Cluster expansion of a lattice gas on the stuffed honeycomb lattice: how to share the energy among clusters

The infinite stuffed honeycomb lattice consists of the integer points (x, y), of type A where x − y is divisible by 3 and B elsewhere, with metric R² = x² + xy + y². Each site has an occupation n = 0 or 1, and H = Σ V nᵢnⱼ + Σ W nᵢnⱼnₖ + Σ Y nᵢnⱼnₖnₗ − Σ μ nᵢ, counting each pair once, with couplings labelled by symmetry class. W acts on every image of the equilateral triangle (0,0), (1,0), (0,1) (2 per site). Y acts on every image of the rhombus (0,0), (1,0), (−1,1), (0,1) (2 per site).

class | R² | example | pairs per site
1 | 1 | (0,0) to (1,0), A–B | 2
1′ | 1 | (1,0) to (0,1), B–B | 1
2′ | 3 | (0,0) to (1,1), A–A | 1

Bound the ground-state energy per site, E₀, for (V₁, V₁′, V₂′, W, Y, μ) = (−4, 4, 4, −1, 2, 5), (3, 3, −1, −1, 1, 13) and (−10, 11, 3, 2, 3, 33).

With spatial averages θ = ⟨n⟩, P = ⟨nᵢnⱼ⟩, T = ⟨nᵢnⱼnₖ⟩ and U = ⟨nᵢnⱼnₖnₗ⟩, the energy per site is E = 2V₁P₁ + V₁′P₁′ + V₂′P₂′ + 2WT + 2YU − (1/3)μθ_A − (2/3)μθ_B. If a cluster's energy ε averages to E over its symmetry images, then E₀ ≥ min ε. Equal shares divide each coefficient by the number of such terms in the cluster. Optimized shares, from a linear program, move weight between terms that are congruent under the lattice's symmetries. Consistent marginals also allow differences of congruent products that are not in H, which average to zero too. Every bound is checked exactly on all states. The clusters need not be nested, and a site's letter also stands for its value.

sites | cluster | terms in θ_A, θ_B, P₁, P₁′, P₂′, T, U | states up to symmetry
7 | a (1,−1), b (2,−1), c (0,0), d (1,0), e (2,0), f (0,1), g (1,1) | 3, 4, 9, 3, 3, 6, 3 | 40
8 | a (1,−1), b (0,0), c (1,0), d (2,0), e (−1,1), f (0,1), g (1,1), k (0,2) | 2, 6, 8, 5, 1, 6, 4 | 84
10 | a (1,−1), b (2,−1), c (0,0), d (1,0), e (2,0), f (−1,1), g (0,1), k (1,1), l (−1,2), m (0,2) | 4, 6, 14, 5, 5, 10, 6 | 312
13 | a (2,−1), b (0,0), c (1,0), d (2,0), e (3,0), f (0,1), g (1,1), k (2,1), l (−1,2), m (0,2), o (1,2), p (2,2), r (0,3) | 7, 6, 18, 6, 12, 12, 6 | 828

The 7-site cluster can be checked by hand. The table below lists its states up to symmetry, with their sums of the terms in θ_A, θ_B, P₁, P₁′, P₂′, T, U, and their energies.
For (−4, 4, 4, −1, 2, 5), equal shares for (θ_A, θ_B, P₁, P₁′, P₂′, T, U) are (−5/9, −5/6, −8/9, 4/3, 4/3, −1/3, 4/3), which gives ε₁ ≥ −35/6. Adding (8/45)(ab + ac + be + cf + eg + fg) − (16/45)(bd + cd + dg) + (13/30)(abc + beg + cfg) − (13/30)(bcd + bdg + cdg), which averages to 0, gives ε₁′ ≥ −211/45.
For (3, 3, −1, −1, 1, 13), equal shares are (−13/9, −13/6, 2/3, 1, −1/3, −1/3, 2/3), which gives ε₂ ≥ −47/6. Adding (11/60)(ab + ac + be + cf + eg + fg) − (11/30)(bd + cd + dg), which averages to 0, gives ε₂′ ≥ −101/15.
For (−10, 11, 3, 2, 3, 33), equal shares are (−11/3, −11/2, −20/9, 11/3, 1, 2/3, 2), which gives ε₃ ≥ −227/6. Adding (11/9)(ab + ac + be + cf + eg + fg) − (22/9)(bd + cd + dg), which averages to 0, gives ε₃′ ≥ −61/2.

abcdefg | sums of its terms | 18ε₁ | 90ε₁′ | 18ε₂ | 180ε₂′ | 18ε₃ | 6ε₃′
0000000 | 0, 0, 0, 0, 0, 0, 0 | 0 | 0 | 0 | 0 | 0 | 0
0000001 | 1, 0, 0, 0, 0, 0, 0 | −10 | −50 | −26 | −260 | −66 | −22
0000010 | 0, 1, 0, 0, 0, 0, 0 | −15 | −75 | −39 | −390 | −99 | −33
0000011 | 1, 1, 1, 0, 0, 0, 0 | −41 | −189 | −53 | −497 | −205 | −61
0000110 | 0, 2, 0, 0, 0, 0, 0 | −30 | −150 | −78 | −780 | −198 | −66
0000111 | 1, 2, 2, 0, 0, 0, 0 | −72 | −328 | −80 | −734 | −344 | −100
0001000 | 0, 1, 0, 0, 0, 0, 0 | −15 | −75 | −39 | −390 | −99 | −33
0001001 | 1, 1, 1, 0, 0, 0, 0 | −41 | −237 | −53 | −596 | −205 | −83
0001010 | 0, 2, 0, 1, 0, 0, 0 | −6 | −30 | −60 | −600 | −132 | −44
0001011 | 1, 2, 2, 1, 0, 1, 0 | −54 | −286 | −68 | −713 | −266 | −96
0001110 | 0, 3, 0, 2, 0, 0, 0 | 3 | 15 | −81 | −810 | −165 | −55
0001111 | 1, 3, 3, 2, 0, 2, 1 | −43 | −215 | −71 | −710 | −291 | −97
0010001 | 2, 0, 0, 0, 1, 0, 0 | 4 | 20 | −58 | −580 | −114 | −38
0010011 | 2, 1, 2, 0, 1, 0, 0 | −43 | −144 | −73 | −664 | −293 | −83
0010100 | 1, 1, 0, 0, 0, 0, 0 | −25 | −125 | −65 | −650 | −165 | −55
0010101 | 2, 1, 1, 0, 1, 0, 0 | −27 | −119 | −85 | −817 | −253 | −77
0010110 | 1, 2, 1, 0, 0, 0, 0 | −56 | −264 | −92 | −887 | −304 | −94
0010111 | 2, 2, 3, 0, 1, 0, 0 | −74 | −283 | −100 | −901 | −432 | −122
0011001 | 2, 1, 2, 0, 1, 0, 0 | −43 | −318 | −73 | −862 | −293 | −127
0011011 | 2, 2, 4, 1, 1, 2, 0 | −78 | −422 | −82 | −886 | −382 | −142
0011100 | 1, 2, 1, 1, 0, 0, 0 | −32 | −192 | −74 | −806 | −238 | −94
0011101 | 2, 2, 3, 1, 1, 1, 0 | −56 | −367 | −88 | −979 | −354 | −140
0011110 | 1, 3, 2, 2, 0, 1, 0 | −45 | −241 | −89 | −923 | −299 | −107
0011111 | 2, 3, 5, 2, 1, 3, 1 | −67 | −351 | −85 | −883 | −407 | −143
0110001 | 3, 0, 0, 0, 3, 0, 0 | 42 | 210 | −96 | −960 | −144 | −48
0110011 | 3, 1, 2, 0, 3, 0, 0 | −5 | 46 | −111 | −1044 | −323 | −93
0110110 | 2, 2, 2, 0, 1, 0, 0 | −58 | −258 | −112 | −1054 | −392 | −116
0110111 | 3, 2, 4, 0, 3, 0, 0 | −52 | −118 | −126 | −1128 | −502 | −138
0111001 | 3, 1, 3, 0, 3, 0, 0 | −21 | −318 | −99 | −1188 | −363 | −165
0111011 | 3, 2, 5, 1, 3, 2, 0 | −56 | −422 | −108 | −1212 | −452 | −180
0111110 | 2, 3, 4, 2, 1, 2, 0 | −69 | −416 | −103 | −1096 | −415 | −153
0111111 | 3, 3, 7, 2, 3, 4, 1 | −67 | −406 | −105 | −1116 | −505 | −183
1000110 | 0, 3, 0, 0, 0, 0, 0 | −45 | −225 | −117 | −1170 | −297 | −99
1000111 | 1, 3, 2, 0, 0, 0, 0 | −87 | −403 | −119 | −1124 | −443 | −133
1001110 | 0, 4, 0, 3, 0, 0, 0 | 12 | 60 | −102 | −1020 | −198 | −66
1001111 | 1, 4, 3, 3, 0, 2, 1 | −34 | −170 | −92 | −920 | −324 | −108
1010111 | 2, 3, 4, 0, 1, 0, 0 | −105 | −422 | −127 | −1138 | −571 | −161
1011111 | 2, 4, 6, 3, 1, 4, 2 | −56 | −280 | −88 | −880 | −432 | −144
1110111 | 3, 3, 6, 0, 3, 0, 0 | −99 | −282 | −141 | −1212 | −681 | −183
1111111 | 3, 4, 9, 3, 3, 6, 3 | −54 | −270 | −90 | −900 | −522 | −174

For (−4, 4, 4, −1, 2, 5), take vacancies only where 2x − 5y ≡ 0, 1, 2, 5, 13, 16, 17, 18 mod 24 (24-site cell). Its moments (θ_A, θ_B, P₁, P₁′, P₂′, T, U) are (3/4, 5/8, 1/2, 1/4, 1/2, 1/4, 1/24), so E₀ ≤ −14/3. The table gives a lowest state of each cluster under equal shares, and its lower bounds. Gaps, in brackets, are relative to the ordering energy (a uniformly random configuration’s energy minus this one’s), −5/2 + 14/3 = 13/6. An entry “same” repeats the bound to its left.

sites | lowest state | equal | optimized | marginals
7 | 1010111 | −35/6 (54%) | −71/15 (3.1%) | −211/45 (1.0%)
8 | 00111011 | −503/90 (43%) | −5 (15%) | same
10 | 0101110111 | −197/36 (37%) | −211/45 (1.0%) | same
13 | 0101111111001 | −109/21 (24%) | −29/6 (7.7%) | same

So −211/45 ≤ E₀ ≤ −14/3. On 7 sites equal shares pick 1010111, which, averaged over the cluster's symmetries, gives ⟨bd⟩ = 0 but ⟨ab⟩ = 2/3, although these are congruent. On 7 sites optimized shares still allow 0011011 (3/5), 1000111 (1/5) and 1010111 (1/5), which give ⟨bcd⟩ = 1/5 but ⟨abc⟩ = 4/15.

For (3, 3, −1, −1, 1, 13), take vacancies only at (0,−5), (1,−4), (2,−3), (−1,−2), (3,−2), (−3,−1), (0,−1), (7,−1), (−5,0), (−2,0), (2,0), (4,0), (−4,1), (0,1), (5,1), (−2,2), (1,2), (3,2), (6,2), (−4,3), (−1,3), (4,3), (−3,4), (0,4), (2,4), (−2,5), (−1,6), (1,6), (2,7), (0,8), with periods (−5,10), (8,5) (105-site cell). Its moments are (1, 4/7, 4/7, 1/7, 1, 1/7, 1/105), so E₀ ≤ −703/105. Gaps, in brackets, are relative to the ordering energy, −37/8 + 703/105 = 1739/840.

sites | lowest state | equal | optimized | marginals
7 | 1110111 | −47/6 (55%) | −101/15 (1.8%) | same
8 | 11011011 | −73/9 (68%) | −61/9 (4.0%) | −101/15 (1.8%)
10 | 1110110111 | −484/63 (48%) | −101/15 (1.8%) | same
13 | 1111110111111 | −289/42 (9.0%) | −61/9 (4.0%) | same

So −101/15 ≤ E₀ ≤ −703/105. On 8 sites optimized shares still allow 01100110 (1/3) and 11011111 (2/3), which give ⟨afg⟩ = 1/3 but ⟨abd⟩ = 2/3.

For (−10, 11, 3, 2, 3, 33), take vacancies only at (0,1), (2,1), with periods (2,2), (−2,4) (12-site 2×2 cell). Its moments are (1, 3/4, 3/4, 1/2, 1, 1/2, 1/4), so E₀ ≤ −61/2. Gaps, in brackets, are relative to the ordering energy, −137/8 + 61/2 = 107/8.

sites | lowest state | equal | optimized | marginals
7 | 1110111 | −227/6 (55%) | −61/2 | same
8 | 11011111 | −178/5 (38%) | −31 (3.7%) | −61/2
10 | 1110111111 | −736/21 (34%) | −61/2 | same
13 | 1101111111011 | −31 (3.7%) | same | same

So E₀ = −61/2.

The linear programs for the two largest clusters took 0.1 s on 10 sites and 0.2 s on 13 sites.